Choosing moments to bound the energy of a seven-site cluster with 14 bonds in the Hubbard model

The seven sites have one orbital each, and the 14 bonds are 1–2–…–7, 1–4, 1–6, 1–7, 2–6, 2–7, 3–7, 4–7 and 5–7. The Hamiltonian is H = −t Σ hᵢⱼ + U Σ nᵢ↑nᵢ↓, where hᵢⱼ = Σσ (c†ᵢσ cⱼσ + h.c.) hops along a bond. Here t = 1 and U = 4, so energies are in units of t.

E₀ is the lowest energy of this finite lattice model with six electrons. Which of 11 families of constraints raise a lower bound on it most cheaply?

Bounds are rounded outwards (lower ones down, upper ones up). Unless stated otherwise, gaps and percentages come from the printed numbers.

The one-electron levels are −4.159, −0.735, −0.618, 0.201, 1.451, 1.618 and 2.241, so six free electrons close a shell below a gap of 0.819, at a total of −11.02. With the interaction, the best determinant found, which breaks spin symmetry with |n↑ − n↓| up to 0.69, gives E₀ ≤ −6.4133, and a Lanczos vector of spin 0 over 1225 determinants gives E₀ ≤ −7.1542. Their difference, 0.7409, serves as the correlation energy.

A ground state makes the matrix ⟨A†B⟩ positive semidefinite for A, B in any list of operators, and has ⟨A†(Σnᵢ − 6)⟩ = 0, so the least ⟨H⟩ under these conditions is a lower bound. The first list has 1, cᵢσ, nᵢ, nᵢ↑nᵢ↓, cᵢ↑cᵢ↓, the spins Sᵢ and their adjoints. Averaging over spin rotations and the symmetry (2↔6, 3↔5) leaves 99 unknown moments, and the bound is −10.9953. No state has the optimal moments found. They make site 4 empty, single and double with probabilities p₀ = 0.000, p₁ = 1.000 and p₂ = 0.000, for which Cauchy–Schwarz limits √(⟨h₁₄⟩² + ⟨h₃₄⟩² + ⟨h₄₅⟩² + ⟨h₄₇⟩²) to √(8p₁)(√p₀ + √p₂) = 0.00, yet they have √(0.058² + 1.114² + 1.114² + 0.983²) = 1.86.

At site 3 the equations of motion are
  [c₃↑, H] = −c₂↑ − c₄↑ − c₇↑ + 4n₃↓c₃↑,
  [n₃↓c₃↑, H] = 4n₃↓c₃↑ − (n₃↓c₂↑ − S⁻₃c₂↓ + c†₂↓c₃↑c₃↓) − (n₃↓c₄↑ − S⁻₃c₄↓ + c†₄↓c₃↑c₃↓) − (n₃↓c₇↑ − S⁻₃c₇↓ + c†₇↓c₃↑c₃↓).
They suggest some of these 11 candidates, each taken together with adjoints, spin-rotated images and i ↔ j:
- Hubbard operators: nᵢ↓cᵢ↑ on the 7 sites
- bond hops: c†ᵢσ cⱼσ′ on the 14 bonds
- bond pairs: cᵢσ cⱼσ′ on the 14 bonds
- spin-dressed electrons: Sᶻᵢcⱼ↑ + S⁻ᵢcⱼ↓ on the 14 bonds
- charge-dressed electrons: nᵢcⱼ↑ on the 14 bonds
- electron triples: cᵢ↑cᵢ↓cⱼ↑ on the 14 bonds
- distant spin dressings: Sᶻᵢcₖ↑ + S⁻ᵢcₖ↓ on the 7 pairs i, k two bonds apart
- distant pairs: cᵢσ cₖσ′ on the 7 pairs i, k two bonds apart
- two-site density matrices: ρ ⪰ 0 on the 14 bonds
- three-site density matrices: ρ ⪰ 0 on the 27 connected triples
- stationarity conditions: ⟨[H, A†B]⟩ = 0, true of any eigenstate, for A and B of the form cᵢ↑ or nᵢ↓cᵢ↑

Each round tries every candidate left. The table gives the share of the remaining gap that it closes, and in brackets the moments that it adds. Of those that close at least 2% and a third of the round's largest share, the best per added moment is kept. A row ends when its family is kept. We stop after six rounds. Figures for sets whose bounds aren't printed use unrounded values.

candidate | round 1 | round 2 | round 3 | round 4 | round 5 | round 6
Hubbard operators | 73% (37)
bond hops | 59% (255) | 4% (238) | 12% (212) | 1% (152) | 0.5% (108) | 1% (82)
bond pairs | 36% (154) | <0.1% (137) | 2% (137) | 0% (111) | 0% (85) | 0.1% (51)
spin-dressed electrons | 0% (270) | 54% (287) | 72% (383)
charge-dressed electrons | 37% (246) | 9% (263) | 17% (394) | 12% (438)
electron triples | 0% (271) | 0% (253) | <0.1% (253) | 0.2% (227) | <0.1% (201) | 0.1% (93)
distant spin dressings | 0% (87) | 33% (108)
distant pairs | 13% (50) | 0% (43) | <0.1% (37) | 0% (37) | 0% (37) | 0% (27)
two-site density matrices | 29% (26) | 1% (0) | 3% (0) | 1% (0) | 0% (0) | 0% (0)
three-site density matrices | 56% (1021) | 20% (984) | 12% (948) | 4% (768) | 3% (624)
stationarity conditions | 0% (46) | 0.5% (35) | 0.3% (35) | 1% (35) | 0.4% (35) | 3% (9)

round | added | moments | largest block | seconds for the kept set | E₀ ≥ | gap/correlation energy
1 | Hubbard operators | 136 | 10 | 0.04 | −8.1774 | 138%
2 | distant spin dressings | 244 | 17 | 0.08 | −7.8423 | 93%
3 | spin-dressed electrons | 627 | 34 | 0.4 | −7.3447 | 26%
4 | charge-dressed electrons | 1065 | 50 | 1.5 | −7.3224 | 23%
5 | three-site density matrices | 1689 | 50 | 3.4 | −7.3173 | 22%
6 | stationarity conditions | 1698 | 50 | 3.7 | −7.3120 | 21%

The spin-dressed electrons work together with the Hubbard operators: they raise the bound by under 0.001 in round 1, but by 0.552 in round 2. Once the Hubbard operators are in, the gain from bond hops falls from 2.259 to 0.041. Leaving one family out of the final set multiplies its gap by 5.4 (Hubbard operators), 2.0 (distant spin dressings), 3.2 (spin-dressed electrons), 1.13 (charge-dressed electrons), 1.06 (three-site density matrices) and 1.03 (stationarity conditions).

Here are some uncertified moments of the optima found, beside the symmetry-averaged trial state's. Spin correlations are left out where the energy needn't fix them yet.

moment | round 1 | round 2 | round 6 | trial state
⟨n₁⟩ | 0.843 | 0.874 | 0.850 | 0.815
⟨n₂⟩ | 0.893 | 0.862 | 0.882 | 0.897
⟨n₃⟩ | 0.897 | 0.910 | 0.932 | 0.958
⟨n₄⟩ | 0.879 | 0.892 | 0.861 | 0.842
⟨n₇⟩ | 0.698 | 0.691 | 0.661 | 0.634
⟨n₁↑n₁↓⟩ | 0.032 | 0.049 | 0.055 | 0.054
⟨n₂↑n₂↓⟩ | 0.066 | 0.066 | 0.075 | 0.085
⟨n₃↑n₃↓⟩ | 0.054 | 0.064 | 0.089 | 0.111
⟨n₄↑n₄↓⟩ | 0.059 | 0.069 | 0.069 | 0.068
⟨n₇↑n₇↓⟩ | 0.052 | 0.047 | 0.058 | 0.059
⟨h₁₂⟩ | 0.729 | 0.823 | 0.852 | 0.938
⟨h₁₄⟩ | 0.458 | 0.226 | 0.145 | 0.021
⟨h₁₇⟩ | 0.549 | 0.529 | 0.533 | 0.597
⟨h₂₃⟩ | 0.738 | 0.637 | 0.736 | 0.795
⟨h₂₆⟩ | 0.711 | 0.743 | 0.425 | 0.236
⟨h₂₇⟩ | 0.613 | 0.609 | 0.566 | 0.551
⟨h₃₄⟩ | 0.748 | 0.796 | 0.778 | 0.816
⟨S₁·S₂⟩ | – | – | −0.228 | −0.265
⟨S₁·S₄⟩ | – | – | −0.091 | −0.129
⟨S₁·S₇⟩ | – | – | −0.033 | −0.038
⟨S₂·S₃⟩ | – | – | −0.134 | −0.163
⟨S₂·S₆⟩ | – | – | −0.024 | 0.067
⟨S₂·S₇⟩ | – | – | −0.038 | −0.038

With the multipliers checked in interval arithmetic, the families kept give −7.3120 ≤ E₀ ≤ −7.1542. For other values of U, here is the bracket with the first list and Hubbard operators, and the share of it that one more family closes.

U | −8 | −2 | 1 | 2 | 8 | 16
E₀ ≤ | −27.853 | −14.200 | −9.738 | −8.666 | −5.659 | −4.516
E₀ ≥ | −28.875 | −14.528 | −9.881 | −9.141 | −7.076 | −5.987
bond hops | 0% | <0.1% | 11% | 8% | 8% | 10%
bond pairs | 0% | 0% | 0% | 0% | 1% | 1%
spin-dressed electrons | 12% | 22% | 64% | 63% | 51% | 50%
charge-dressed electrons | 43% | 33% | 31% | 16% | 12% | 16%
electron triples | 0% | 0% | 0% | 0% | 0% | 0%
distant spin dressings | 5% | 27% | 49% | 42% | 32% | 33%
distant pairs | 0% | 0% | 0% | 0% | 0% | 0%
two-site density matrices | 0.3% | 0.1% | 0.5% | 1% | 7% | 17%
three-site density matrices | 38% | 22% | 23% | 20% | 29% | 40%
stationarity conditions | 1% | 1% | 4% | 2% | 0.3% | 0.2%